Raising a lower bound a few operators at a time: 8 electrons in 6 orbitals of [H₂N···H···N=CH₂]⁻ with H1 1.24 Å from N2 and 1.25 Å from N5

The reacting complex [H₂N···H···N=CH₂]⁻, with H1 1.24 Å from N2 and 1.25 Å from N5, in a straight line. Bond lengths in Å: C–H7 1.10. We keep 8 electrons in 6 localized RHF/6-31G* orbitals, and freeze the other 18. Filled in the mean field: 1 = σ(C–H7), 2 = σ(H1–N5), 3 = sp(N5), 4 = π(N5–C). Empty: 5 = π*(N5–C), 6 = σ*(C–H7).

Let a_p and b_p remove an up and a down electron from orbital p, and E_pq = a_p†a_q + b_p†b_q. Then H = Σ h_pq E_pq + ½ Σ (pq|rs) (E_pq E_rs − δ_qr E_ps) is defined by these rounded integrals, with h_pq = h_qp and (pq|rs) = (qp|rs) = (rs|pq). Any others are set to zero. That can drop small repulsion integrals. With that and the rounding, this H is only a model of the active space. Energies are in millihartree.
h11 = −2941, h22 = −3497, h33 = −3410, h44 = −3107, h55 = −3003, h66 = −2141, h12 = −77, h13 = 115, h16 = −316, h23 = −134, h25 = −1, h26 = 97, h36 = −103, h45 = −351
(11|11) = 692, (11|22) = 274, (11|33) = 251, (11|44) = 374, (11|55) = 385, (11|66) = 632, (22|22) = 716, (22|33) = 539, (22|44) = 437, (22|55) = 491, (22|66) = 298, (33|33) = 729, (33|44) = 439, (33|55) = 505, (33|66) = 285, (44|44) = 485, (44|55) = 501, (44|66) = 390, (55|55) = 552, (55|66) = 406, (66|66) = 628
(12|12) = 2, (13|13) = 4, (14|14) = 18, (15|15) = 23, (16|16) = 153, (23|23) = 43, (24|24) = 22, (25|25) = 32, (26|26) = 12, (34|34) = 28, (35|35) = 48, (36|36) = 18, (45|45) = 149, (46|46) = 13, (56|56) = 18
(11|12) = −7, (11|13) = 3, (11|16) = 5, (11|23) = −19, (11|26) = 28, (11|36) = −39, (11|45) = −102, (22|12) = 5, (22|13) = −12, (22|16) = 40, (22|23) = 41, (22|26) = −56, (22|36) = 32, (22|45) = 138, (33|12) = 10, (33|13) = −10, (33|16) = 43, (33|23) = 18, (33|26) = −33, (33|36) = 72, (33|45) = 151, (44|12) = 10, (44|13) = −15, (44|16) = 79, (44|23) = −9, (44|26) = −9, (44|36) = 11, (44|45) = 16, (55|12) = 9, (55|13) = −14, (55|16) = 86, (55|23) = 5, (55|26) = −17, (55|36) = 22, (55|45) = 45, (66|12) = −4, (66|16) = 10, (66|23) = −20, (66|26) = 26, (66|36) = −33, (66|45) = −91
(12|13) = −2, (12|16) = 13, (12|23) = −3, (12|36) = 2, (13|16) = −17, (13|23) = 3, (14|15) = −20, (14|24) = 2, (14|25) = 2, (14|34) = −2, (14|35) = 3, (14|46) = 13, (14|56) = −15, (15|24) = −2, (15|25) = −3, (15|35) = −6, (15|46) = −14, (15|56) = 18, (16|23) = −4, (16|26) = −4, (16|36) = 6, (16|45) = −33, (23|26) = −5, (23|45) = 20, (24|25) = 24, (24|34) = 8, (24|35) = 14, (24|56) = −4, (25|34) = 14, (25|35) = 21, (25|56) = −4, (26|36) = −8, (26|45) = −28, (34|35) = 34, (34|56) = 5, (35|46) = 5, (36|45) = 32, (46|56) = −14

E₀ is the lowest energy of this finite-basis H for 8 electrons with total spin 0. ⟨H⟩ is linear in the moments γ_pq = ⟨E_pq⟩ and Γ(pq|rs) = ⟨E_pq E_rs⟩ − δ_qr γ_ps, the spin-free one- and two-electron reduced density matrices (RDMs). As H is real, we can take the state to be real, with γ_pq = γ_qp and Γ(pq|rs) = Γ(rs|pq) = Γ(qp|sr). Minimizing ⟨H⟩ over all values of the moments that meet a chosen set of necessary conditions is a semidefinite program, and gives a lower bound (the variational 2-RDM method, or bootstrap).

Our operators are the excitations E_pq, the triplet excitations M_pq = √6 b_p†a_q, the singlet pairs S_pq = b_q a_p + b_p a_q, the triplet pairs T_pq = √6 a_q a_p, the hole pairs S† and T†, and c_p = √2 a_p and c†. The square roots only clear fractions. Averaging a state over all directions of its spin leaves γ and Γ unchanged, so we always do so, for trial states too. Then γ and Γ determine the averages of our operators' products. Normal ordering gives
⟨E_pq†E_rs⟩ = δ_pr γ_qs + Γ(qp|rs)
⟨S_pq†S_rs⟩ = Γ(pr|qs) + Γ(ps|qr)
For holes, add 2δ_pq w_rs + 2δ_rs w_pq − δ_ps w_rq − δ_rq w_ps to each Γ(pq|rs), where w = δ − γ.

The N-representability conditions that we impose are:
- Sum rules, two for the number of electrons and one for the total spin: Σ γ_pp = 8, Σ_r Γ(pq|rr) = 7γ_pq and Σ_r Γ(pr|rq) = −2γ_pq.
- Box bounds: 0 ≤ γ_pp ≤ 2, 0 ≤ Γ(pp|qq) ≤ 4, and any other γ is within ±1 and Γ within ±2.
- ⟨A†A⟩ ≥ 0 for each single operator A above.
- The square O†O has ⟨O†O⟩ ≥ 0 for every real combination O of the operators in a chosen basis, so that their moment matrix ⟨A†B⟩ is positive semidefinite. It has a block for each type of operator, and the constant 1 counts as type E. Complete blocks give the P (S, T), Q (S†, T†) and G (E, M) conditions.

This H is small enough to diagonalize, so we do that first. To make a trial state, we take the main kets of the exact lowest state, and optimize and round their amplitudes. This trial state, which we don't normalize, gives an upper bound. In its kets, pq creates the singlet pair a_p†b_q† + a_q†b_p†, and pp creates a_p†b_p†.
ψ = 200|11 22 33 44⟩ − 37|11 22 33 55⟩ − 17|22 33 44 66⟩ − 8|11 22 44 55⟩ − 4|11 22 36 45⟩ + 4|11 26 33 45⟩ − 4|11 33 44 55⟩ − 4|14 22 33 56⟩ + 3|22 33 55 66⟩ − 2|11 22 36 44⟩ + 2|11 23 44 55⟩ + 2|11 26 33 44⟩ + 2|13 22 44 66⟩ − 2|22 33 44 55⟩ − |11 22 44 66⟩ − |11 23 44 66⟩ − |11 33 44 66⟩ − |12 33 44 66⟩
Its energy is U ≈ −14316.316, and its correlation energy, counted from its first ket, is 50. The orbitals hold 1.98, 2.00, 1.99, 1.93, 0.07 and 0.02 electrons, each rounded separately. By the gap we mean U minus the lower bound, and by a gain or loss a rise or fall of the lower bound. We also solve with complete blocks beforehand, and use that bound and E₀ to judge our progress and decide when to stop.

We start with these operators in the basis:
Complete blocks: M, T, T†
The bound is then −14486.6.

At each step we look for single operators or small groups that would rule out the current minimizer, and shortlist them, mainly by cheap estimates that use ψ. We try each candidate by solving again, and keep the one that raises the bound most per operator. Those that we show or work through are picked afterwards: the winner, and a sample that favours large gains and violations. Choices are made before rounding, and ties or very near ties are broken arbitrarily. Gains, losses and computed bounds follow from the rounded gaps, so a very small gain or loss shows as zero. Moments, matrix entries, weights and other diagnostics are each rounded from unrounded values, so they can disagree in the last digits, or show as zero when small. Numbers are computed in floating point unless they are called proved. Proved bounds are rounded outwards, and the windows between them come from the printed numbers, as do percentages. By the minimizer we mean the optimal moments, taken near their analytic centre if they aren't unique.

The dual solution is a certificate: it writes ⟨H⟩ as the bound plus nonnegative terms, such as weighted squares. A term's slack is its value in ψ, so the slacks add up to the gap and show where the bound, or ψ, falls short. In a tight certificate, an operator's square can therefore have a large weight only if the operator nearly annihilates ψ. A certificate's split into squares isn't unique, so squares that we quote in different places can come from different splits. If a square averages to −v at the minimizer, forcing it up to zero should raise the bound by about kv²/2, where k is its stiffness. A new operator often gains more than that, since it allows other squares too. One extra solve gives the stiffness of every square: 1/k = gᵀ(∇²Φ)⁻¹g, where g is the gradient of that average with respect to the independent moments, and Φ = −μ Σ log det is the interior-point solver's barrier, summed over the blocks and scalar inequalities, at the central path's point with μ = gap/200.

Step 1. The gap is 170.3. We try 14 candidates, and show 9.
(a) The minimizer has γ55 = 1.31 (0.07 in ψ) and Γ(33|33) = 0.93 (1.99 in ψ). For A = S33†, B = S22† and C = S55†,
⟨A†A⟩ = 4 − 4γ33 + 2Γ(33|33) = 0
⟨A†B⟩ = 2Γ(23|23) = −0.86, ⟨B†B⟩ = 4 − 4γ22 + 2Γ(22|22) = 0
⟨A†C⟩ = 2Γ(35|35) = −1.07, ⟨B†C⟩ = 2Γ(25|25) = −0.86, ⟨C†C⟩ = 4 − 4γ55 + 2Γ(55|55) = 1.19
So O = A + 0.9B + 0.7C has ⟨O†O⟩ = −3.5, against 1.6 in ψ.
Adding S22†, S33† and S55† would give the enlarged matrix the lowest eigenvalue −1.5, whose eigenvector's square has stiffness 120, which suggests a gain of 135. They gain 51.5.
(b) The minimizer has Γ(33|33) = 0.93 (1.99 in ψ) and Γ(23|23) = −0.43 (0.00 in ψ; coefficient 43 in ⟨H⟩). For A = S22† and B = S33†,
⟨A†A⟩ = 4 − 4γ22 + 2Γ(22|22) = 0
⟨A†B⟩ = 2Γ(23|23) = −0.86, ⟨B†B⟩ = 4 − 4γ33 + 2Γ(33|33) = 0
So O = A + B has ⟨O†O⟩ = −1.7, against 0.01 in ψ.
Adding S22† and S33† would give eigenvalue −0.86 and stiffness 200, so we expect 74. They gain 20.0.
(c) The minimizer has γ55 = 1.31 (0.07 in ψ) and Γ(45|54) = −0.80 (0.00 in ψ; coefficient 149 in ⟨H⟩). For A = S16† and B = S45†,
⟨A†A⟩ = 2 − γ11 − γ66 + Γ(11|66) + Γ(16|61) = 0
⟨A†B⟩ = Γ(14|65) + Γ(15|64) = 0.45, ⟨B†B⟩ = 2 − γ44 − γ55 + Γ(44|55) + Γ(45|54) = 0
So O = A − B has ⟨O†O⟩ = −0.90, against 0.007 in ψ.
Adding S16† and S45† would give eigenvalue −0.45 and stiffness 1200, so we expect 122. They gain 51.9.
Gains from other candidates: S11† and S45† → 43.8; S14†, S15† and S46† → 65.8; S22† and S45† → 25.6; S33†, S44† and S55† → 48.0; S33† and S45† → 41.4; S34† and S35† → 50.5.
We keep S16† and S45†. Since S45† puts an electron into the nearly full π(N5–C), it nearly annihilates ψ, and its square averages to only 0.0069 there. The new certificate has S45† in the square of S45† − 0.66 S16†, with weight 116.

Step 2. The gap is 118.4. We try 21 candidates, and show 8.
Terms with most slack, taking at most one from each block: the square of M16 − 0.34 M44 + 0.33 M13 − 0.33 M55 + … with weight 79 has 28; the square of T24† − 0.9 T34† − 0.73 T15† + 0.7 T14† + … with weight 14 has 15.
(a) The minimizer has Γ(16|16) = −0.65 (−0.17 in ψ; coefficient 153 in ⟨H⟩), Γ(16|66) = 0.22 (0.00 in ψ; coefficient 20 in ⟨H⟩), Γ(11|11) = 1.20 (1.98 in ψ), Γ(11|16) = 0.00, Γ(11|66) = 0.14, Γ(16|61) = −0.09 and Γ(66|66) = 0.25. For O = S66 − 0.9 S16 + 0.5 S11,
⟨O†O⟩ = 2Γ(66|66) + 0.81[Γ(11|66) + Γ(16|61)] + 0.5Γ(11|11) − 3.6Γ(16|66) + 2Γ(16|16) − 1.8Γ(11|16) = 0.50 + 0.04 + 0.60 − 0.79 − 1.30 + 0.00 = −0.95, against 0.69 in ψ.
Adding S11, S16 and S66 would give eigenvalue −0.45 and stiffness 140, so we expect 14. They gain 14.3.
(b) The minimizer has γ55 = 1.10 (0.07 in ψ), Γ(45|54) = −0.66 (0.00 in ψ; coefficient 149 in ⟨H⟩), γ11 = 1.60, γ44 = 1.56, Γ(14|15) = 0.15 and Γ(44|55) = 1.32. For O = S11† − S45†,
⟨O†O⟩ = [4 − 4γ11 + 2Γ(11|11)] + [2 − γ44 − γ55 + Γ(44|55) + Γ(45|54)] − 4Γ(14|15) = 0.00 + 0.00 − 0.60 = −0.60, against 0.036 in ψ.
Adding S11† would give eigenvalue −0.36 and stiffness 140, so we expect 9.1. It gains 8.4.
Gains from other candidates: S11† and S66† → 51.2; S12† → 7.7; S13† → 6.7; S22† and S33† → 35.3; S22†, S33† and S44† → 38.8; S33† → 23.9.
We keep S11† and S66†. To see why S11† and S66† go together, note that S11†|22 33 44 66⟩ = S66†|11 22 33 44⟩. These kets have amplitudes −17 and 200 in ψ, so they cancel in S11† + 0.085 S66†. Its square averages to 0.00045 in ψ, against 0.029 for S11† alone. The new certificate has S66† in the square of S11† − 0.42 S16† + 0.19 S66† − 0.07 S45†, with weight 163, and its cross terms with S66† supply 123 of the coefficient 153 of Γ(16|16) in ⟨H⟩.

Step 3. The gap is 67.2. We try 20 candidates, and show 6.
Slack in each block or other part of the certificate, leaving out any that rounds to zero: M 48, S† 9, T† 10.
Terms with most slack: the square of M46 − 0.59 M56 + 0.33 M35 − 0.3 M15 + … with weight 42 has 16; the square of T24† − 0.86 T34† + 0.7 T14† − 0.54 T35† + … with weight 28 has 8; the square of S11† − 0.65 S16† + 0.2 S66† − 0.05 S45† with weight 147 has 7.
(a) The minimizer has Γ(33|33) = 1.71 (1.99 in ψ) and Γ(23|23) = −0.08 (0.00 in ψ; coefficient 43 in ⟨H⟩). For A = S33†, B = S22† and C = S55†,
⟨A†A⟩ = 4 − 4γ33 + 2Γ(33|33) = 0
⟨A†B⟩ = 2Γ(23|23) = −0.16, ⟨B†B⟩ = 4 − 4γ22 + 2Γ(22|22) = 0
⟨A†C⟩ = 2Γ(35|35) = −0.53, ⟨B†C⟩ = 2Γ(25|25) = −0.35, ⟨C†C⟩ = 4 − 4γ55 + 2Γ(55|55) = 3.26
So O = A + 0.9B + 0.2C has ⟨O†O⟩ = −0.50, against 0.078 in ψ.
Adding S22†, S33† and S55† would give eigenvalue −0.47 and stiffness 89, so we expect 10. They gain 19.5, and separately they gain 4.3, 10.7 and 1.5.
(b) The minimizer has γ66 = 0.19 (0.02 in ψ) and Γ(16|61) = −0.09 (0.00 in ψ; coefficient 153 in ⟨H⟩). For A = S16† and B = S12†,
⟨A†A⟩ = 2 − γ11 − γ66 + Γ(11|66) + Γ(16|61) = 0.003
⟨A†B⟩ = −γ26 + Γ(11|26) + Γ(12|61) = −0.050, ⟨B†B⟩ = 2 − γ11 − γ22 + Γ(11|22) + Γ(12|21) = 0.09
So O = A + 0.4B has ⟨O†O⟩ = −0.023, against 0.0010 in ψ.
Adding S12† would give eigenvalue −0.024 and stiffness 2000, so we expect 0.6. It gains 2.5.
(c) The minimizer has Γ(33|33) = 1.71 (1.99 in ψ), Γ(34|35) = −0.096 (0.00 in ψ; coefficient 68 in ⟨H⟩), γ55 = 0.35 (0.07 in ψ), γ33 = 1.853, γ44 = 1.82, Γ(44|55) = 0.35 and Γ(45|54) = −0.18. For O = S33† + S45†,
⟨O†O⟩ = [4 − 4γ33 + 2Γ(33|33)] + [2 − γ44 − γ55 + Γ(44|55) + Γ(45|54)] + 4Γ(34|35) = 0.01 + 0.00 − 0.38 = −0.37, against 0.013 in ψ.
Adding S33† would give eigenvalue −0.21 and stiffness 280, so we expect 6.2. It gains 10.7.
Gains from other candidates: S22† and S33† → 14.8; S23† → 3.6; S36† → 8.3.
We keep S33†, which puts a singlet pair into sp(N5). Since S33† puts an electron into the nearly full sp(N5), it nearly annihilates ψ, and its square averages to only 0.0062 there. The new certificate has S33† in the square of S33† + 0.61 S45† + 0.39 S11† − 0.29 S16† + …, with weight 53.

Step 4. The gap is 56.5. We try 20 candidates, and show 8.
(a) The minimizer has Γ(33|33) = 1.84 (1.99 in ψ) and Γ(33|36) = −0.14 (−0.02 in ψ; coefficient 144 in ⟨H⟩). For A = S33†, B = S16† and C = S36†,
⟨A†A⟩ = 4 − 4γ33 + 2Γ(33|33) = 0.003
⟨A†B⟩ = 2Γ(13|63) = −0.002, ⟨B†B⟩ = 2 − γ11 − γ66 + Γ(11|66) + Γ(16|61) = 0.00
⟨A†C⟩ = −2γ36 + 2Γ(33|36) = −0.052, ⟨B†C⟩ = −γ13 + Γ(13|66) + Γ(16|63) = −0.039, ⟨C†C⟩ = 2 − γ33 − γ66 + Γ(33|66) + Γ(36|63) = 0.10
So O = A + 0.8B + 0.6C has ⟨O†O⟩ = −0.064, against 0.0075 in ψ.
Adding S36† would give eigenvalue −0.055 and stiffness 1000, so we expect 1.5. It gains 4.4.
(b) The minimizer has Γ(33|33) = 1.84 (1.99 in ψ) and Γ(22|22) = 1.86 (2.00 in ψ). For A = S22† and B = S33†,
⟨A†A⟩ = 4 − 4γ22 + 2Γ(22|22) = 0
⟨A†B⟩ = 2Γ(23|23) = −0.12, ⟨B†B⟩ = 4 − 4γ33 + 2Γ(33|33) = 0.00
So O = A + B has ⟨O†O⟩ = −0.24, against 0.014 in ψ.
Adding S22† would give eigenvalue −0.16 and stiffness 220, so we expect 2.8. It gains 4.1.
(c) The minimizer has Γ(11|11) = 1.85 (1.98 in ψ) and Γ(16|16) = −0.28 (−0.17 in ψ; coefficient 153 in ⟨H⟩). For A = S11†, B = S26† and C = S66†,
⟨A†A⟩ = 4 − 4γ11 + 2Γ(11|11) = 0.090
⟨A†B⟩ = 2Γ(12|16) = −0.020, ⟨B†B⟩ = 2 − γ22 − γ66 + Γ(22|66) + Γ(26|62) = 0.08
⟨A†C⟩ = 2Γ(16|16) = −0.56, ⟨B†C⟩ = −2γ26 + 2Γ(26|66) = −0.27, ⟨C†C⟩ = 4 − 4γ66 + 2Γ(66|66) = 3.53
So O = A + 0.6B + 0.2C has ⟨O†O⟩ = −0.053, against 0.049 in ψ.
Adding S26† would give eigenvalue −0.057 and stiffness 910, so we expect 1.5. It gains 3.4.
Gains from other candidates: E36, E45 and E54 → 4.9; S13† → 2.0; S22†, S44† and S55† → 10.8; S22† and S55† → 8.8; S23† → 2.0.
We keep S36†, which puts a singlet pair into sp(N5) and σ*(C–H7).

Step 5. The gap is 52.1. We try 19 candidates, and show 7.
(a) The minimizer has Γ(16|66) = 0.035 (0.000 in ψ; coefficient 20 in ⟨H⟩), Γ(16|16) = −0.28 (−0.17 in ψ; coefficient 153 in ⟨H⟩), Γ(16|61) = −0.06 (0.00 in ψ; coefficient 153 in ⟨H⟩), Γ(11|11) = 1.88, Γ(11|16) = 0.01, Γ(11|66) = 0.10 and Γ(66|66) = 0.042. For O = S66 − 0.8 S16 + 0.2 S11,
⟨O†O⟩ = 2Γ(66|66) + 0.64[Γ(11|66) + Γ(16|61)] + 0.08Γ(11|11) − 3.2Γ(16|66) + 0.8Γ(16|16) − 0.64Γ(11|16) = 0.084 + 0.026 + 0.150 − 0.112 − 0.224 − 0.006 = −0.082, against 0.056 in ψ.
Adding S11, S16 and S66 would give eigenvalue −0.054 and stiffness 310, so we expect 0.5. They gain 0.9.
(b) The minimizer has Γ(33|33) = 1.87 (1.99 in ψ) and Γ(11|11) = 1.88 (1.98 in ψ). For A = S33†, B = S11†, C = S55† and D = S66†,
⟨A†A⟩ = 4 − 4γ33 + 2Γ(33|33) = 0.010
⟨A†B⟩ = 2Γ(13|13) = 0.017, ⟨B†B⟩ = 4 − 4γ11 + 2Γ(11|11) = 0.09
⟨A†C⟩ = 2Γ(35|35) = −0.37, ⟨B†C⟩ = 2Γ(15|15) = −0.32, ⟨C†C⟩ = 4 − 4γ55 + 2Γ(55|55) = 3.58
⟨A†D⟩ = 2Γ(36|36) = −0.13, ⟨B†D⟩ = 2Γ(16|16) = −0.56, ⟨C†D⟩ = 2Γ(56|56) = −0.01, ⟨D†D⟩ = 4 − 4γ66 + 2Γ(66|66) = 3.61
So O = A + 0.9B + 0.2C + 0.2D has ⟨O†O⟩ = −0.12, against 0.14 in ψ.
Adding S55† would give eigenvalue −0.072 and stiffness 810, so we expect 2.1. It gains 4.3.
Gains from other candidates: E26, E45 and E54 → 4.9; S13† → 1.0; S22† → 3.5; S22†, S44† and S55† → 10.3; S22† and S55† → 8.2.
We keep S55†, which puts a singlet pair into π*(N5–C). Note that S33†|11 22 44 55⟩ = S55†|11 22 33 44⟩. These kets have amplitudes −8 and 200 in ψ, so they cancel in S33† + 0.04 S55†. Its square averages to 0.00014 in ψ, against 0.0062 for S33† alone. The new certificate has S55† in the square of S33† + 0.78 S11† + 0.78 S45† + 0.09 S55† + …, with weight 61, and its cross terms with S55† supply 16 of the coefficient 23 of Γ(15|15) in ⟨H⟩.

Step 6. The gap is 47.8. We try 19 candidates, and show 7.
Terms with most slack: the square of M56 − 0.96 M46 − 0.33 M43 + 0.26 M42 + … with weight 34 has 11; the square of T24† + 0.97 T14† − 0.91 T34† − 0.7 T15† + … with weight 27 has 8; the square of S11† − 0.54 S16† + 0.17 S66† − 0.15 S36† + … with weight 176 has 5.
The off-diagonal moments that lower the minimizer's energy most, relative to ψ, are Γ(36|45) = −0.37 (−0.08 in ψ; coefficient 64 in ⟨H⟩), Γ(26|45) = 0.37 (0.08 in ψ; coefficient −56 in ⟨H⟩), Γ(16|45) = 0.28 (0.04 in ψ; coefficient −66 in ⟨H⟩) and Γ(16|16) = −0.27 (−0.17 in ψ; coefficient 153 in ⟨H⟩).
add | lowest eigenvector of the enlarged matrix | eigenvalue −v | eigenvector's square in ψ | k | kv²/2 | gain
E36, E45, E54 | 0.7 E36 + 0.6 E45 + 0.3 E54 | −0.094 | 0.038 | 710 | 3.1 | 4.7
S12† | 0.9 S16† + 0.3 S12† + 0.2 S45† + 0.2 S36† + … | −0.0091 | 0.0064 | 3200 | 0.1 | 0.9
S13† | 0.9 S16† − 0.4 S13† + 0.2 S36† − 0.1 S11† + … | −0.0090 | 0.0029 | 2900 | 0.1 | 0.8
S22† | 0.7 S22† + 0.5 S33† + 0.3 S45† + 0.2 S11† + … | −0.15 | 0.021 | 230 | 2.6 | 3.9
S22†, S23†, S44† | 0.6 S22† + 0.5 S44† + 0.4 S33† + 0.3 S23† + … | −0.25 | 0.027 | 120 | 3.8 | 8.8
S22†, S44† | 0.7 S22† + 0.5 S44† + 0.4 S33† + 0.3 S11† + … | −0.23 | 0.025 | 100 | 2.6 | 6.0
S23† | 0.8 S23† + 0.6 S45† − 0.2 S33† − 0.1 S11† + … | −0.064 | 0.011 | 310 | 0.6 | 1.9
We keep S22†, which puts a singlet pair into σ(H1–N5).

Step 7. The gap is 43.9. We try 18 candidates, and show 8.
Slack by part: single operators 0.1, M 27.8, S† 6.2, T† 9.8.
(a) The minimizer has Γ(26|45) = 0.36 (0.08 in ψ; coefficient −56 in ⟨H⟩), γ44 = 1.90, γ55 = 0.14, γ66 = 0.10, Γ(26|54) = 0.010, Γ(26|62) = −0.06, Γ(45|45) = −0.41 and Γ(45|54) = −0.04. For O = E26 − 0.8 E45 − 0.4 E54,
⟨O†O⟩ = [γ66 + Γ(26|62)] + 0.64[γ55 + Γ(45|54)] + 0.16[γ44 + Γ(45|54)] − 1.6Γ(26|54) − 0.8Γ(26|45) + 0.64Γ(45|45) = 0.040 + 0.064 + 0.298 − 0.016 − 0.288 − 0.262 = −0.164, against 0.094 in ψ.
Adding E26, E45 and E54 would give eigenvalue −0.089 and stiffness 900, so we expect 3.6. They gain 5.2.
(b) The minimizer has Γ(22|33) = 3.83 (3.98 in ψ) and Γ(24|34) = −0.023 (0.004 in ψ; coefficient 16 in ⟨H⟩). For A = S23†, B = S44† and C = S55†,
⟨A†A⟩ = 2 − γ22 − γ33 + Γ(22|33) + Γ(23|32) = 0
⟨A†B⟩ = 2Γ(24|34) = −0.05, ⟨B†B⟩ = 4 − 4γ44 + 2Γ(44|44) = 0.19
⟨A†C⟩ = 2Γ(25|35) = −0.19, ⟨B†C⟩ = 2Γ(45|45) = −0.82, ⟨C†C⟩ = 4 − 4γ55 + 2Γ(55|55) = 3.69
So O = A + 0.9B + 0.2C has ⟨O†O⟩ = −0.16, against 0.002 in ψ.
Adding S23† and S44† would give eigenvalue −0.13 and stiffness 340, so we expect 2.9. They gain 4.9, and separately they gain 2.9 and 2.1.
(c) The minimizer has Γ(22|33) = 3.83 (3.98 in ψ) and γ55 = 0.14 (0.07 in ψ). For A = S23† and B = S45†,
⟨A†A⟩ = 2 − γ22 − γ33 + Γ(22|33) + Γ(23|32) = 0
⟨A†B⟩ = Γ(24|35) + Γ(25|34) = −0.046, ⟨B†B⟩ = 2 − γ44 − γ55 + Γ(44|55) + Γ(45|54) = 0.00
So O = A + B has ⟨O†O⟩ = −0.092, against 0.0073 in ψ.
Adding S23† would give eigenvalue −0.059 and stiffness 440, so we expect 0.8. It gains 2.9.
Gains from other candidates: E26 and E54 → 0.5; E36, E45 and E54 → 5.2; S13† → 0.5; S26† → 0.8; S44† → 2.1.
We keep S23†, which puts a singlet pair into σ(H1–N5) and sp(N5).

Step 8. The gap is 41.0. We try 17 candidates, and show 7.
add | eigenvector | −v | in ψ | k | kv²/2 | gain
E26, E45, E54 | 0.8 E26 − 0.6 E45 − 0.3 E54 | −0.092 | 0.031 | 1100 | 4.7 | 6.6
E26, E54 | E26 − 0.2 E54 | −0.026 | 0.043 | 1800 | 0.6 | 1.1
E36, E45, E54 | 0.7 E36 + 0.7 E45 + 0.3 E54 | −0.091 | 0.030 | 900 | 3.7 | 5.6
S11, S66 | S66 + 0.1 S11 | −0.012 | 0.011 | 670 | <0.1 | 0.1
S12† | 0.7 S12† − 0.6 S33† + 0.4 S16† − 0.3 S22† + … | −0.015 | 0.0066 | 670 | 0.1 | 0.5
S13† | 0.6 S16† − 0.5 S22† − 0.4 S13† − 0.3 S45† + … | −0.0076 | 0.0048 | 1700 | <0.1 | 0.6
S44† | 0.7 S44† + 0.4 S33† + 0.4 S11† + 0.3 S22† + … | −0.092 | 0.010 | 300 | 1.3 | 2.0
We keep E26, E45 and E54. Note that E45|11 22 33 55⟩ = E54|11 22 33 44⟩. These kets have amplitudes −37 and 200 in ψ, so they cancel in E45 + 0.18 E54. Its square averages to 0.0072 in ψ, against 0.073 for E45 alone. The new certificate has E54 in the square of E45 − 0.98 E26 + 0.3 E54, with weight 67, and its cross terms with E54 supply −39 of the coefficient −56 of Γ(26|45) in ⟨H⟩.

Step 9. The gap is 34.4. We try 31 candidates, and show 10.
(a) The minimizer has Γ(33|33) = 1.909 (1.99 in ψ), Γ(34|34) = −0.011 (0.014 in ψ; coefficient 28 in ⟨H⟩), γ33 = 1.950, γ44 = 1.912, γ55 = 0.13, Γ(35|35) = −0.095, Γ(44|44) = 1.910, Γ(45|45) = −0.373 and Γ(55|55) = 0.12. For O = S33† + 0.9 S44† + 0.2 S55†,
⟨O†O⟩ = [4 − 4γ33 + 2Γ(33|33)] + 0.81[4 − 4γ44 + 2Γ(44|44)] + 0.04[4 − 4γ55 + 2Γ(55|55)] + 3.6Γ(34|34) + 0.8Γ(35|35) + 0.72Γ(45|45) = 0.018 + 0.139 + 0.149 − 0.040 − 0.076 − 0.269 = −0.079, against 0.0004 in ψ.
Adding S44† would give eigenvalue −0.075 and stiffness 330, so we expect 0.9. It gains 2.3.
(b) The minimizer has Γ(36|45) = −0.35 (−0.08 in ψ; coefficient 64 in ⟨H⟩) and Γ(16|45) = 0.30 (0.04 in ψ; coefficient −66 in ⟨H⟩). For A = E36, B = E45, C = E16 and D = E54,
⟨A†A⟩ = γ66 + Γ(36|63) = 0.05
⟨A†B⟩ = Γ(36|54) = −0.01, ⟨B†B⟩ = γ55 + Γ(45|54) = 0.09
⟨A†C⟩ = Γ(16|63) = −0.01, ⟨B†C⟩ = Γ(16|54) = 0.01, ⟨C†C⟩ = γ66 + Γ(16|61) = 0.05
⟨A†D⟩ = Γ(36|45) = −0.35, ⟨B†D⟩ = Γ(45|45) = −0.37, ⟨C†D⟩ = Γ(16|45) = 0.30, ⟨D†D⟩ = γ44 + Γ(45|54) = 1.87
So O = A + B − 0.9C + 0.5D has ⟨O†O⟩ = −0.36, against 0.15 in ψ.
Adding E16 and E36 would give eigenvalue −0.13 and stiffness 1000, so we expect 8.5. They gain 10.1, and separately they gain 3.1 and 4.6.
Gains from other candidates: E16 and E61 → 4.4; E31 → 0.3; E32 → 0.7; E36 → 4.6; E61 → 2.0; E63 → 4.4; S11, S16 and S66 → 0.7; S13† → 0.5.
We keep E16 and E36.

Step 10. The gap is 24.27. We try 30 candidates, and show 11.
Terms with most slack: the square of S11† − 0.37 S16† + 0.17 S66† + 0.16 S33† + … with weight 158 has 4.4; the square of M56 + 0.71 M46 − 0.15 M15 − 0.09 M14 + … with weight 75 has 3.8; the square of E45 − 0.62 E26 + 0.56 E36 − 0.43 E16 + … with weight 92 has 3.4.
(a) The minimizer has Γ(33|45) = −0.07 (0.00 in ψ; coefficient 302 in ⟨H⟩) and Γ(11|45) = 0.04 (0.00 in ψ; coefficient −204 in ⟨H⟩). For A = E45, B = E11, C = E33 and D = E54,
⟨A†A⟩ = γ55 + Γ(45|54) = 0.087
⟨A†B⟩ = Γ(11|45) = 0.039, ⟨B†B⟩ = γ11 + Γ(11|11) = 3.85
⟨A†C⟩ = Γ(33|45) = −0.069, ⟨B†C⟩ = Γ(11|33) = 3.812, ⟨C†C⟩ = γ33 + Γ(33|33) = 3.84
⟨A†D⟩ = Γ(45|45) = −0.33, ⟨B†D⟩ = Γ(11|45) = 0.04, ⟨C†D⟩ = Γ(33|45) = −0.07, ⟨D†D⟩ = γ44 + Γ(45|54) = 1.85
So O = A − 0.7B + 0.7C + 0.2D has ⟨O†O⟩ = −0.12, against 0.025 in ψ.
Adding E11 and E33 would give eigenvalue −0.079 and stiffness 1000, so we expect 3.1. They gain 7.31, and separately they gain 0.08 and 0.72.
(b) The minimizer has Γ(23|54) = 0.031 (0.001 in ψ; coefficient 40 in ⟨H⟩) and Γ(45|54) = −0.06 (0.00 in ψ; coefficient 149 in ⟨H⟩). For A = E23, B = E45 and C = E54,
⟨A†A⟩ = γ33 + Γ(23|32) = 0.026
⟨A†B⟩ = Γ(23|54) = 0.031, ⟨B†B⟩ = γ55 + Γ(45|54) = 0.087
⟨A†C⟩ = Γ(23|45) = 0.029, ⟨B†C⟩ = Γ(45|45) = −0.333, ⟨C†C⟩ = γ44 + Γ(45|54) = 1.85
So O = A − B − 0.2C has ⟨O†O⟩ = −0.020, against 0.0088 in ψ.
Adding E23 would give eigenvalue −0.025 and stiffness 3900, so we expect 1.2. It gains 2.48.
Gains from other candidates: the constant → 0.36; E11, E32 and E33 → 7.91; E11, E33 and E61 → 9.25; E61 → 1.30; E62 → 1.55; E63 → 2.01; S12† → 0.41; S34† and S35† → 4.15; S44† → 1.83.
We keep E11 and E33.

Step 11. The gap is 16.96. We try 30 candidates, and show 7.
Slack by part: single operators 0.1, E 3.0, M 9.8, S† 2.2, T† 1.9.
Terms with most slack: the square of M56 + 0.9 M46 − 0.22 M34 − 0.19 M15 + … with weight 65 has 3.7; the square of E45 + 0.46 E36 − 0.42 E26 + 0.29 E33 + … with weight 173 has 3.0; the square of S11† + 0.34 S33† + 0.24 S22† + 0.14 S66† + … with weight 141 has 1.6.
Off the diagonal, the energy is lowered most by Γ(16|16) = −0.25 (−0.17 in ψ; coefficient 153 in ⟨H⟩), γ16 = 0.015 (0.000 in ψ; coefficient −632 in ⟨H⟩), Γ(16|45) = 0.17 (0.04 in ψ; coefficient −66 in ⟨H⟩) and γ45 = 0.008 (0.002 in ψ; coefficient −702 in ⟨H⟩).
add | eigenvector | −v | in ψ | k | kv²/2 | gain
E32 | 0.7 E45 − 0.5 E32 − 0.3 E26 + 0.2 E36 + … | −0.0063 | 0.0085 | 8200 | 0.16 | 0.60
E61 | 0.7 E16 − 0.6 E45 − 0.2 E54 + 0.1 E61 + … | −0.031 | 0.017 | 2300 | 1.1 | 1.94
E66 | 0.6 E45 − 0.5 E66 + 0.4 E33 − 0.4 E11 + … | −0.016 | 0.0051 | 8200 | 1.0 | 2.40
S11, S66 | S66 + 0.1 S11 | −0.036 | 0.0082 | 1500 | 1.0 | 1.11
S12† | 0.6 S12† − 0.6 S11† − 0.5 S33† − 0.1 S23† + … | −0.016 | 0.0076 | 790 | 0.10 | 0.53
S13† | 0.6 S13† − 0.5 S22† + 0.4 S11† + 0.3 S45† + … | −0.010 | 0.0010 | 1200 | 0.06 | 0.29
S44† | 0.7 S44† + 0.5 S11† + 0.5 S33† + 0.3 S22† + … | −0.11 | 0.005 | 320 | 1.9 | 2.14
We keep E66, which counts the electrons in σ*(C–H7). The sum E11 + E66 counts the electrons in σ(C–H7) and σ*(C–H7) together, and that number fluctuates much less than its parts: its variance is 0.0044 in ψ, against 0.034 for E66 alone. The new certificate has E66 in the square of E45 − 0.46 E11 + 0.45 E33 − 0.4 E66 + 0.27 E54 + …, with weight 181, and its cross terms with E66 supply all of the coefficient −182 of Γ(45|66) in ⟨H⟩.

Step 12. The gap is 14.56. We try 30 candidates, and show 8.
add | eigenvector | −v | in ψ | k | kv²/2 | gain
1 | 0.5 E66 + 0.4 E11 − 0.3 E45 − 0.6 + … | −0.0042 | 0.0016 | 65000 | 0.57 | 1.49
E14, E41, E56 | 0.7 E56 − 0.6 E41 − 0.5 E14 + … | −0.0092 | 0.023 | 1800 | 0.08 | 0.10
E61 | 0.7 E16 − 0.6 E45 − 0.2 E54 + 0.1 E61 + … | −0.034 | 0.017 | 2700 | 1.6 | 2.19
E63 | 0.8 E45 + 0.4 E36 − 0.2 E26 + 0.05 E63 + … | −0.0041 | 0.0074 | 25000 | 0.21 | 0.73
S11, S66 | S66 + 0.1 S11 | −0.030 | 0.0051 | 2200 | 1.0 | 1.30
S13† | 0.7 S13† − 0.5 S45† + 0.3 S33† + 0.2 S11† + … | −0.016 | 0.0026 | 650 | 0.08 | 0.31
S26† | 0.8 S16† − 0.5 S26† − 0.2 S11† + 0.2 S22† + … | −0.0089 | 0.00071 | 6800 | 0.27 | 0.74
S44† | 0.7 S44† + 0.5 S33† + 0.4 S11† + 0.3 S22† + … | −0.11 | 0.004 | 290 | 1.8 | 1.98
We keep E61, which moves an electron from σ(C–H7) to σ*(C–H7). Note that E16|22 33 44 66⟩ = E61|11 22 33 44⟩. These kets have amplitudes −17 and 200 in ψ, so they cancel in E16 + 0.085 E61. Its square averages to 0.0011 in ψ, against 0.015 for E16 alone. The new certificate has E61 in the square of E45 − 0.56 E16 + 0.44 E36 − 0.08 E61 + …, with weight 99, and its cross terms with E61 supply −17 of the coefficient −66 of Γ(16|45) in ⟨H⟩.

Step 13. The gap is 12.37. We try 29 candidates, and show 7.
Off the diagonal, the energy is lowered most by Γ(16|16) = −0.21 (−0.17 in ψ; coefficient 153 in ⟨H⟩), γ45 = 0.011 (0.002 in ψ; coefficient −702 in ⟨H⟩), Γ(11|45) = 0.032 (0.003 in ψ; coefficient −204 in ⟨H⟩) and Γ(26|45) = 0.15 (0.08 in ψ; coefficient −56 in ⟨H⟩).
add | eigenvector | −v | in ψ | k | kv²/2 | gain
1 | 0.4 E66 + 0.4 E11 − 0.3 E45 − 0.6 + … | −0.0049 | 0.0018 | 71000 | 0.85 | 1.86
E22, E62, E63 | 0.8 E45 + 0.3 E22 − 0.3 E11 + 0.2 E36 + … | −0.020 | 0.0061 | 5800 | 1.2 | 3.43
E55 | 0.6 E66 − 0.5 E16 + 0.3 E11 − 0.2 E55 + … | −0.0057 | 0.010 | 7200 | 0.12 | 0.55
E62, E63 | 0.9 E45 + 0.3 E36 − 0.3 E26 + 0.2 E54 + … | −0.016 | 0.0063 | 9300 | 1.2 | 2.40
S11, S66 | S66 + 0.1 S11 | −0.032 | 0.0034 | 2000 | 1.0 | 1.10
S13† | 0.7 S13† + 0.5 S11† − 0.4 S22† − 0.2 S45† + … | −0.0075 | 0.00090 | 2400 | 0.07 | 0.25
S44† | 0.7 S44† + 0.6 S11† + 0.3 S33† + 0.2 S22† + … | −0.11 | 0.005 | 340 | 2.1 | 2.00
We keep S44†, which puts a singlet pair into π(N5–C).

Step 14. The gap is 10.37. We try 29 candidates, and show 8.
Terms with most slack: the square of M56 − 0.48 M34 + 0.42 M46 − 0.18 M24 + … with weight 51 has 2.4; the square of E45 − 0.48 E11 + 0.48 E33 − 0.44 E26 + … with weight 184 has 2.0; the square of T35† − 0.73 T25† + 0.5 T46† − 0.45 T15† + … with weight 52 has 0.8.
add | eigenvector | −v | in ψ | k | kv²/2 | gain
1 | 0.4 E66 + 0.4 E11 − 0.3 E45 − 0.6 + … | −0.0049 | 0.0017 | 84000 | 1.0 | 2.10
E12 | 0.7 E45 − 0.3 E26 − 0.3 E11 + 0.2 E12 + … | −0.0013 | 0.0055 | 40000 | 0.03 | 0.14
E55 | 0.6 E16 − 0.6 E66 − 0.3 E11 + 0.2 E55 + … | −0.0074 | 0.012 | 5600 | 0.15 | 0.62
S11, S66 | S66 + 0.1 S11 | −0.033 | 0.0030 | 2200 | 1.2 | 1.27
S12† | 0.7 S12† − 0.5 S33† − 0.4 S11† − 0.4 S44† + … | −0.017 | 0.0064 | 590 | 0.09 | 0.46
S13† | 0.7 S13† + 0.5 S45† + 0.3 S11† − 0.3 S22† + … | −0.012 | 0.0019 | 530 | 0.04 | 0.21
S26† | 0.7 S16† + 0.4 S22† − 0.4 S26† − 0.3 S45† + … | −0.0031 | 0.00081 | 20000 | 0.10 | 0.30
S35† | 0.7 S35† − 0.5 S11† − 0.4 S22† − 0.07 S16† + … | −0.0011 | 0.0026 | 460 | <0.01 | 0.00
We keep the constant.

Step 15. The gap is 8.27. We try 30 candidates, and show 9.
Slack by part: E 2.0, M 3.8, S† 0.9, T† 1.6.
add | eigenvector | −v | in ψ | k | kv²/2 | gain
E23, E44, E55 | 0.5 E66 − 0.5 E16 + 0.4 E11 − 0.3 E55 + … | −0.0043 | 0.0031 | 14000 | 0.13 | 0.48
E62 | 0.8 E45 − 0.3 E26 + 0.3 E36 − 0.07 E62 + … | −0.0087 | 0.0072 | 17000 | 0.64 | 1.45
E62, E63 | 0.9 E45 + 0.3 E36 − 0.3 E26 + 0.2 E54 + … | −0.018 | 0.0071 | 10000 | 1.6 | 2.63
E63 | 0.8 E45 − 0.4 E26 + 0.4 E36 + 0.07 E63 + … | −0.0084 | 0.0073 | 18000 | 0.64 | 1.39
S11, S44, S66 | S66 + 0.09 S11 + 0.03 S44 | −0.014 | 0.0043 | 2500 | 0.25 | 0.30
S11, S55, S66 | S66 + 0.2 S55 + 0.1 S11 | −0.016 | 0.0065 | 2800 | 0.36 | 0.41
S11, S66 | S66 + 0.09 S11 | −0.012 | 0.0018 | 2700 | 0.19 | 0.21
S12† | 0.7 S12† − 0.5 S44† − 0.3 S33† − 0.3 S11† + … | −0.026 | 0.0057 | 420 | 0.14 | 0.54
S26† | 0.6 S16† + 0.4 S22† − 0.4 S26† − 0.3 S23† + … | −0.0021 | 0.0020 | 18000 | 0.04 | 0.19
We keep E62, which moves an electron from σ(H1–N5) to σ*(C–H7).

Step 16. The gap is 6.82. We try 30 candidates, and show 6.
Terms with most slack: the square of E45 − 0.8 E11 − 0.74 E66 + 1.44 + … with weight 195 has 1.3; the square of M56 − 0.84 M34 + 0.8 M46 − 0.59 M15 + … with weight 16 has 1.1.
add | eigenvector | −v | in ψ | k | kv²/2 | gain
E23 | 0.5 E16 − 0.5 E45 + 0.4 E23 + 0.3 + … | −0.0010 | 0.0019 | 37000 | 0.02 | 0.07
E63 | 0.9 E45 + 0.4 E36 − 0.3 E26 + 0.07 E63 + … | −0.0081 | 0.0042 | 19000 | 0.62 | 1.18
S11, S55, S66 | S66 + 0.2 S55 + 0.1 S11 | −0.013 | 0.0061 | 2900 | 0.25 | 0.28
S11, S66 | S66 + 0.09 S11 | −0.0088 | 0.0017 | 3100 | 0.12 | 0.16
S12† | 0.7 S12† − 0.5 S44† − 0.3 S33† − 0.3 S11† + … | −0.021 | 0.0053 | 410 | 0.09 | 0.36
S13† | 0.6 S13† + 0.5 S11† − 0.4 S22† + 0.4 S33† + … | −0.0043 | 0.00075 | 3600 | 0.03 | 0.11
We keep E63, which moves an electron from sp(N5) to σ*(C–H7).

In tables, O combines the new operators, and perhaps some already in the basis, so that its square has a negative average at the minimizer.

Steps 17 and 18, showing only what we keep:
step | gap | add | O | ⟨O†O⟩ | in ψ | gain
17 | 5.64 | S12† | S12† − 0.8 S44† − 0.2 S55† | −0.023 | 0.011 | 0.35
18 | 5.29 | E55 | (no short one found with round coefficients and a sizeable violation) | – | – | 0.14

Step 19. The gap is 5.15. We try 38 candidates, and show 6.
Gains from some candidates: E14, E41, E56 and E65 → 0.10; E14, E41 and E65 → 0.09; E14, E46 and E65 → 0.06; S11, S44, S55 and S66 → 0.45; S11, S45 and S66 → 0.15; S13† → 0.08.
A larger group can help where its members can't. So when progress is slow, we may also add many of a block's operators at once, and repeatedly drop those that the certificate needs least. Of the groups along the way that are small enough for one step (never over 14) and keep over 15% of the gain that the pruning starts with, we take the one that gains most per operator. Blocks that are hardly violated or lack fewer than four operators are left out. A dash means that the operators added gain too little to be worth pruning, or that pruning left no such group.
block | lowest eigenvalue if complete | missing operators | gain from all | group left by pruning | its gain | per operator
E | −0.011 | 24 | 1.24 | E14, E15, E25, E34, E35, E41, E44, E46, E51, E52, E53, E56, E64, E65 | 1.03 | 0.074
S | −0.056 | 21 | 0.77 | S11, S44, S45, S55, S66 | 0.66 | 0.13
S† | −0.010 | 10 | 0.85 | S14†, S15†, S24†, S25†, S26†, S34†, S35†, S46†, S56† | 0.78 | 0.087
We keep S11, S44, S45, S55 and S66.

Steps 20 and 21, showing only what we keep:
step | gap | add | O | ⟨O†O⟩ | in ψ | gain
20 | 4.49 | S26† | S22† − 0.9 S26† + 0.5 S45† + 0.03 S55† | −0.0043 | 0.0047 | 0.15
21 | 4.34 | S13† | S13† − 0.8 S44† − 0.17 S55† | −0.026 | 0.0023 | 0.09

At steps 18 and 21 we also tried adding many operators at once and pruning them, but got no better small group. With 31 operators added, the bound is −14320.57 and the gap is 4.25. We stop here to keep the program small.

To judge what completing one block would gain, we can add up kv²/2 over the negative eigenvectors that it would have at the last minimizer:
block | lowest eigenvalue | Σ kv²/2 | gain
E | −0.013 | 0.39 | 1.07
S | −0.0039 | 0.04 | 0.13
S† | −0.0093 | 0.12 | 0.63
Completing every block, which gives all of P, Q and G, would leave a gap of 2.590. Adding the T1 and T2 conditions as well, ⟨O†O + OO†⟩ ≥ 0 for every cubic O, would leave 0.564.

The sum-of-squares certificate for the conditions that we chose, rounded to rational numbers and verified in exact arithmetic, proves E₀ ≥ −14320.57. These are some of its main squares:
weight | operator | slack
203 | E45 − 0.66 E11 − 0.61 E66 + 1.05 + … | 0.74
154 | M16 − 0.12 M26 + 0.1 M66 − 0.09 M61 + … | 0.37
137 | E16 − 0.34 E66 − 0.3 E11 + 0.89 + … | 0.14
74 | S11† − 0.18 S45† + 0.17 S13† − 0.14 S36† + … | 0.20
60 | M33 + 0.81 M22 − 0.7 M45 + 0.5 M23 + … | 0.16
42 | S66 + 0.14 S55 − 0.12 S45 + 0.09 S11 + … | 0.14

With the trial state, we have proved −14320.57 ≤ E₀ ≤ −14316.31, a window of 4.26, or 8.5% of ψ's correlation energy. Our earlier diagonalization gave E₀ ≈ −14316.86, so the lower bound is off by 3.71 and the upper by 0.55.